Seven quantum particles joined as a network of 14 bonds: bounds from springs

Seven distinguishable particles of mass 1 move in the three-dimensional continuum at zero total momentum. They are bonded along 12, 14, 15, 16, 23, 26, 27, 34, 35, 36, 45, 46, 56, 67, and H = Σpᵢ²/2mᵢ + Σ_bonds v(r), with ħ = 1. Bound the ground-state energy E for v = −1/r and v = r⁴.

Bounds are rounded outwards (lower ones down, upper ones up), and the constants in their formulas in the safe direction. Percentages come from the printed numbers.

If the kinetic energy is at least Σap², with each p conjugate to its bond, then E is at least the sum of the lowest levels e(a) of ap² + v. The naive split divides each particle's 1/2m equally among its bonds. Any springs kr²/2 on the bonds give a split that wastes nothing: if their ground state has ⟨r²⟩ = (3/2)D on a bond, then a = kD²/2 and p = Σₗ⟨rₗ·r⟩pₗ/⟨r²⟩ (optimized Hall–Post). In the tables D, a and e are rounded down in turn, and sums count each bond of a row. For k = 1 the normal modes' z = ω² solve (z − 4)²(z − 5)(z − 7)(z² − 8z + 11) = 0, and are 1.76, 4, 4, 5, 6.24, 7, so Σω = ΣD ≈ 12.71.
bonds | naive a | D | a
12, 23 | 1/8 + 1/8 = 1/4 | 0.93439 | 0.43654
14, 15, 34, 35 | 1/8 + 1/8 = 1/4 | 0.90906 | 0.41319
16, 36 | 1/8 + 1/12 = 5/24 | 0.84122 | 0.35382
26 | 1/8 + 1/12 = 5/24 | 0.84122 | 0.35382
27 | 1/8 + 1/4 = 3/8 | 1.06135 | 0.56323
45 | 1/8 + 1/8 = 1/4 | 0.89442 | 0.39999
46, 56 | 1/8 + 1/12 = 5/24 | 0.84657 | 0.35834
67 | 1/12 + 1/4 = 1/3 | 1.02953 | 0.52996

For v = −1/r, scaling gives e(a) = −0.25/a. The best springs obey k ∝ 1/D^(3/2), solved by iteration (0.06 s) and rounded.
bond | naive e | e at k = 1 | tuned k | D | a | e
12 (×2) | −1.0000 | −0.5727 | 0.77 | 1.0421 | 0.4180 | −0.5981
14 (×4) | −1.0000 | −0.6051 | 0.86 | 0.9667 | 0.4018 | −0.6223
16 (×2) | −1.2000 | −0.7066 | 0.99 | 0.8827 | 0.3856 | −0.6484
26 | −1.2000 | −0.7066 | 0.91 | 0.9345 | 0.3973 | −0.6293
27 | −0.6667 | −0.4439 | 0.47 | 1.4549 | 0.4974 | −0.5027
45 | −1.0000 | −0.6251 | 0.9 | 0.9407 | 0.3982 | −0.6279
46 (×2) | −1.2000 | −0.6977 | 1 | 0.8765 | 0.3841 | −0.6509
67 | −0.7500 | −0.4718 | 0.5 | 1.3854 | 0.4798 | −0.5211
Summing over bonds gives E ≥ −14.4167 (naive), −8.6218 (k = 1) and −8.5650 (tuned k). Parabolas α + 0.194 kr²/2 that touch v lie above it, so envelope theory gives Σα + (3/2)Σω ≤ −11.4066 + 17.2577 × √0.194, and E ≤ −3.8053. A Gaussian with variances sD has ⟨H⟩ ≤ 4.3145/s − 11.199/√s, so E ≤ −7.2672 at s = 0.594. Write it as exp(−ρ²/4s). Any function of this hyperradius ρ sees at most −0.95878∇² − 45.500/ρ in 18 dimensions, the operator that reproduces those terms, so E ≤ −7.4714.
Thus −8.5650 ≤ E ≤ −7.4714. Relative to the best upper bound, the three splits fall short by 93%, 15% and 15%, and the envelope misses by 49%. Tuning the springs closes 5% of the gap left at k = 1.

For v = r⁴, scaling gives e(a) ≥ 3.79967 a^(2/3). The best springs obey k ∝ D, solved by iteration (0.06 s) and rounded.
bond | naive e | e at k = 1 | tuned k | D | a | e
12 (×2) | 1.507 | 2.1865 | 0.91 | 0.98681 | 0.44307 | 2.2083
14 (×4) | 1.507 | 2.1078 | 0.9 | 0.96512 | 0.41915 | 2.1281
16 (×2) | 1.335 | 1.9007 | 0.84 | 0.90264 | 0.34219 | 1.8589
26 | 1.335 | 1.9007 | 0.83 | 0.89576 | 0.33299 | 1.8254
27 | 1.975 | 2.5914 | 1 | 1.07762 | 0.58063 | 2.6445
45 | 1.507 | 2.0627 | 0.88 | 0.95238 | 0.39909 | 2.0596
46 (×2) | 1.335 | 1.9169 | 0.85 | 0.90923 | 0.35134 | 1.8918
67 | 1.826 | 2.4883 | 0.98 | 1.05242 | 0.54271 | 2.5280
Summing over bonds gives E ≥ 21.025 (naive), 29.4825 (k = 1) and 29.4879 (tuned k). Parabolas α + 3.47 kr²/2 that touch v lie below it, so envelope theory gives Σα + (3/2)Σω ≥ −8.411 + 18.034 × √3.47, and E ≥ 25.182. A Gaussian with variances sD has ⟨H⟩ ≤ 4.5087/s + 194.03 s², so E ≤ 29.861 at s = 0.226. Functions of its hyperradius see at most −1.0020∇² + 0.53898 ρ⁴ in 18 dimensions, so E ≤ 29.764.
Thus 29.4879 ≤ E ≤ 29.764. Relative to the best upper bound, the three splits fall short by 29%, 0.95% and 0.93%, and the envelope misses by 15%. Tuning the springs closes 2% of the gap left at k = 1.